Replacing the long-range repulsion in an acyclic C₁₂H₁₄ non-Kekulé diradical by a short-range lower bound

The molecule is C₁₂H₁₄, with the SMILES [CH2]C=C(C(=C)C=C)C([CH2])=CC=C. Its 12 carbons, numbered in that order, have one π orbital each, and the 11 bonds are 1–2–3–4–5, 6–7, 8–9, 10–11–12, 3–8, 4–6 and 8–10. The Hamiltonian is H = −t Σ hᵢⱼ + U Σ nᵢ↑nᵢ↓ + Σ Vᵢⱼ(nᵢ − 1)(nⱼ − 1), where hᵢⱼ = Σσ (c†ᵢσ cⱼσ + h.c.) hops along a bond. Here t = 2.4 eV and U = 11.13 eV. The geometry is idealized as flat, with bonds of 1.4 Å and 120° angles; 1–2–3–8, 2–3–4–5, 2–3–8–9, 3–4–6–7, 3–8–10–11 and 8–10–11–12 are trans. The last sum has each pair of atoms once. At r Å apart, Vᵢⱼ is the Mataga–Nishimoto form U/(1 + Ur/14.4) rounded to 0.01 eV, which at the shortest distances gives 5.35 eV at 1.40 Å, 3.87 eV at 2.425 Å and 3.52 eV at 2.80 Å.

E₀ is the lowest energy of this finite Pariser–Parr–Pople model with 12 π electrons. How much of the repulsion can a short-range model keep, while staying below it as an operator?

Bounds are rounded outwards (lower ones down, upper ones up), and the uniform repulsion W is rounded down. Errors come from the printed numbers.

Up to one-body terms the repulsion is ½Σᵢⱼ Vᵢⱼnᵢnⱼ, with Vᵢᵢ = U. Some of its rows are:
atom 1: 11.13, 5.35, 3.87, 3.52, 2.62, 3.87, 2.88, 2.88, 2.34, 2.62, 2.09, 1.87
atom 2: 5.35, 11.13, 5.35, 3.87, 2.88, 3.52, 2.62, 3.87, 2.88, 3.52, 2.62, 2.27
atom 3: 3.87, 5.35, 11.13, 5.35, 3.87, 3.87, 2.88, 5.35, 3.87, 3.87, 2.88, 2.34
atom 4: 3.52, 3.87, 5.35, 11.13, 5.35, 5.35, 3.87, 3.87, 3.52, 2.88, 2.34, 1.95
atom 5: 2.62, 2.88, 3.87, 5.35, 11.13, 3.87, 3.52, 3.52, 3.87, 2.62, 2.27, 1.87
atom 6: 3.87, 3.52, 3.87, 5.35, 3.87, 11.13, 5.35, 2.88, 2.62, 2.34, 1.95, 1.68

Put xᵢ = nᵢ − 1, so that Σxᵢ = 0; all eigenvalues below are on such neutral vectors. If V − W is positive semidefinite on them, dropping ½x·(V − W)x can only lower the energy. This is Onsager's argument, and it leaves the repulsion W and a one-body potential. The simpler model's ground state, tried in the full H, also gives an upper bound. A uniform on-site W can be as large as V's least eigenvalue, 4.528 eV, whose charge pattern is (0.08, −0.29, 0.57, −0.45, 0.14, 0.20, −0.09, −0.47, 0.15, 0.25, −0.12, 0.02). With W = 4.52 eV, the dropped term's mean in H's numerical ground state is spread over V's eigenvectors as follows.

eigenvalue v | ⟨x²⟩ along it | ½(v − 4.52)⟨x²⟩
4.528 | 0.5198 | 0.002
4.840 | 0.4908 | 0.079
5.161 | 0.4683 | 0.150
5.441 | 0.4378 | 0.202
6.017 | 0.4232 | 0.317
6.460 | 0.2602 | 0.252
7.252 | 0.2454 | 0.335
7.844 | 0.1388 | 0.231
10.773 | 0.0997 | 0.312
11.041 | 0.0779 | 0.254
16.268 | 0.0292 | 0.172

A small semidefinite program then chooses, for each of three ranges, a W that is positive semidefinite on neutral vectors and makes that mean nearly least, and V − W ⪰ 0 is checked exactly after rounding. The longest-ranged W is not shown. The table has each entry where some W isn't 0.

atom or pair | V | W on-site | W up to one bond
1 | 11.13 | 6.45 | 7.38
2 | 11.13 | 4.20 | 6.81
3 | 11.13 | 4.64 | 5.59
4 | 11.13 | 4.11 | 6.23
5 | 11.13 | 5.63 | 6.39
6 | 11.13 | 4.49 | 5.76
7 | 11.13 | 6.03 | 7.12
8 | 11.13 | 3.80 | 6.19
9 | 11.13 | 6.24 | 6.66
10 | 11.13 | 5.41 | 5.68
11 | 11.13 | 4.00 | 6.56
12 | 11.13 | 7.04 | 7.98
1–2 | 5.35 | 0 | 1.68
2–3 | 5.35 | 0 | 0.67
3–4 | 5.35 | 0 | 0.77
3–8 | 5.35 | 0 | 0.70
4–5 | 5.35 | 0 | 0.92
4–6 | 5.35 | 0 | 0.82
6–7 | 5.35 | 0 | 0.87
8–9 | 5.35 | 0 | 1.09
8–10 | 5.35 | 0 | 0.76
10–11 | 5.35 | 0 | 0.57
11–12 | 5.35 | 0 | 1.75

Each interacting model's energy is certified by Barta's inequality in Lieb's cone of spin-reflection-positive states, in about 11 s. The best determinant found, with Sᶻ = 1, gives −17.665 eV, which is 2.195 eV above the last row's upper bound. Errors are measured from that bound, as shares of this correlation energy.

W | largest eigenvalue of V − W | dropped term's mean in H's state | Σ⟨nᵢ↑nᵢ↓⟩ in the simpler model | E₀ ≥ | E₀ ≤ | lower bound's error
none (Hartree) | 16.27 | 9.516 | degenerate | −33.137 | – | 605%
uniform on-site | 11.75 | 2.306 | 1.90 | −22.480 | −19.484 | 119%
on-site | 11.15 | 1.561 | 1.77 | −21.609 | −19.638 | 80%
up to one bond | 8.15 | 0.716 | 1.68 | −20.620 | −19.812 | 35%
up to two bonds | 6.78 | 0.512 | 1.66 | −20.399 | −19.831 | 25%
all of V | 0.00 | 0.000 | 1.60 | −19.861 | −19.860 | –

Cutting V off in the fluctuations x, while keeping the one-body potential, isn't safe. Taking U alone or U and the bonds' Vᵢⱼ as W leaves least eigenvalues of −6.60 and −8.42 eV in V − W, and gives energies of about −13.573 and −19.814 eV, both above E₀.